10 particles with the Riesz repulsion 1/r⁹ in a periodic 3D cell

10 identical classical particles lie in a periodic cell of volume 10, which is the primitive cell of an fcc lattice. They and their images interact by v(r) = 1/r⁹. Enclose e₀, the least value of the energy per particle e.

Bounds, including those on the frustration, are rounded outwards (lower ones down, upper ones up). Gaps come from the printed bounds.

The edges are 2.418, 2.418, 2.418, and the wave exp(2πik·x) with indices (n₁ n₂ n₃) has k² = q/11.696, where q = 3n₁² + 3n₂² + 3n₃² − 2n₁n₂ − 2n₁n₃ − 2n₂n₃. Take Ewald's split v = s + w with s = ∫ exp(−τr²) τ^(7/2) dτ/Γ(9/2) over τ > π, and let a hat denote the Fourier transform. Then e = b + ½ Σ s(r) + ½ Σ m ŵ(k). The first sum is over a particle's partners and images, averaged over particles, and the second over k ≠ 0, with m = |Σ exp(2πik·x)|²/100. The constant is b = [ŵ(0) − w(0)]/2 = 0.825. Both sums are nonnegative, so e₀ ≥ 0.82.

A Bravais lattice fits if its reciprocal basis has integer indices with determinant ±10. The best found are:
basis | q | first three r (partners) | ½ Σ s | ½ Σ m ŵ | e, at most
(1 0 2) (1 −1 −1) (2 2 0) | 11, 11, 16 | 0.937 (2), 1.081 (4), 1.209 (4) | 2.18 | 0.30 | 3.31
(1 0 2) (1 2 0) (2 −1 0) | 11, 11, 19 | 0.838 (2), 1.16 (2), 1.209 (2) | 4.68 | 0.35 | 5.86
(1 −1 0) (2 2 2) (1 2 −1) | 8, 12, 20 | 0.838 (2), 1.026 (2), 1.134 (2) | 5.13 | 0.43 | 6.39
(1 2 1) (2 0 0) (0 1 −2) | 8, 12, 19 | 0.838 (2), 0.997 (2), 1.209 (2) | 5.24 | 0.44 | 6.51
The best of 304 numerical descents is lower by 0.35. Its fractional coordinates are about (0 0 0), (0.08 0.12 0.48), (0.2 0.6 0.8), (0.28 0.72 0.28), (0.4 0.2 0.6), (0.48 0.32 0.08), (0.6 0.8 0.4), (0.68 0.92 0.88), (0.8 0.4 0.2), (0.88 0.52 0.68). A particle's nearest partners average 1 at 0.97, 4 at 1.07 and 4 at 1.08, and its verified energy gives e₀ ≤ 2.96.

Following Delsarte and Yudin, move a function g(x) = Σ g_k cos(2πk·x)/10 from the first sum to the second. Both stay nonnegative if g lies below s summed over images and g_k ≥ −ŵ(k), and the bound rises by [g₀ − g(0)]/2. Linear programs find g, and Taylor bounds on boxes prove the inequality. Gaps are relative to the 2.14 between b and the upper bound. Unused waves have g_k = 0, so their ½ Σ m ŵ is dropped, which is listed for the best trial on the same scale. The relaxed (dual) optimum can give an unused wave an impossible m ≤ −0.002, and the first with k² < 5.5 is named.
q up to | waves | lower bound | gap | dropped | violated | seconds
4 | 14 | 1.75 | 57% | 12% | m(2 1 1) = −0.15 | 0.2
8 | 26 | 2.23 | 34% | 12% | m(3 3 2) = −0.16 | 0.3
12 | 58 | 2.40 | 26% | 3.3% | m(3 3 2) = −0.16 | 0.2
27 | 168 | 2.53 | 20% | under 0.1% | m(4 3 2) = −0.075 | 0.3
40 | 282 | 2.58 | 18% | under 0.1% | m(5 3 3) = −0.0083 | 0.7
56 | 458 | 2.58 | 18% | under 0.1% | – | 1.1
So 2.58 ≤ e₀ ≤ 2.96.

Some waves of the best certificate, with m averaged over those related by symmetry (uncertified; 0 means zero within the solvers' tolerance):
indices | number | q | k | ŵ | ŵ + g_k | m, relaxed | m, trial
(1 1 1) | 8 | 3 | 0.506 | 1.64 | 6.20 | 0 | 0
(1 1 0) | 6 | 4 | 0.585 | 1.16 | 4.41 | 0 | 0.014
(2 1 1) | 12 | 8 | 0.827 | 0.311 | 0.765 | 0 | 0
(2 2 1) | 24 | 11 | 0.970 | 0.120 | 0 | 0.037 | 0.13
(2 2 2) | 8 | 12 | 1.013 | 0.0878 | 0 | 0.38 | 0
(2 2 0) | 6 | 16 | 1.170 | 0.0256 | 0 | 0.57 | 0.28
(3 2 2) | 24 | 19 | 1.275 | 0.0104 | 0 | 0.20 | 0.26
(3 2 1) | 24 | 20 | 1.308 | 0.00767 | 0 | 0.064 | 0.17
(3 3 2) | 24 | 24 | 1.432 | 0.00233 | 0.024 | 0 | 0.014
Over all waves, and from unrounded values, the trial's ½ Σ (ŵ + g_k) m is 67% of the gap, with 50% from (1 1 0), and its pairs' s − g is the rest.

The infinite fcc crystal has e = 2.208. This cell provably frustrates it, by between 0.37 and 0.76 per particle.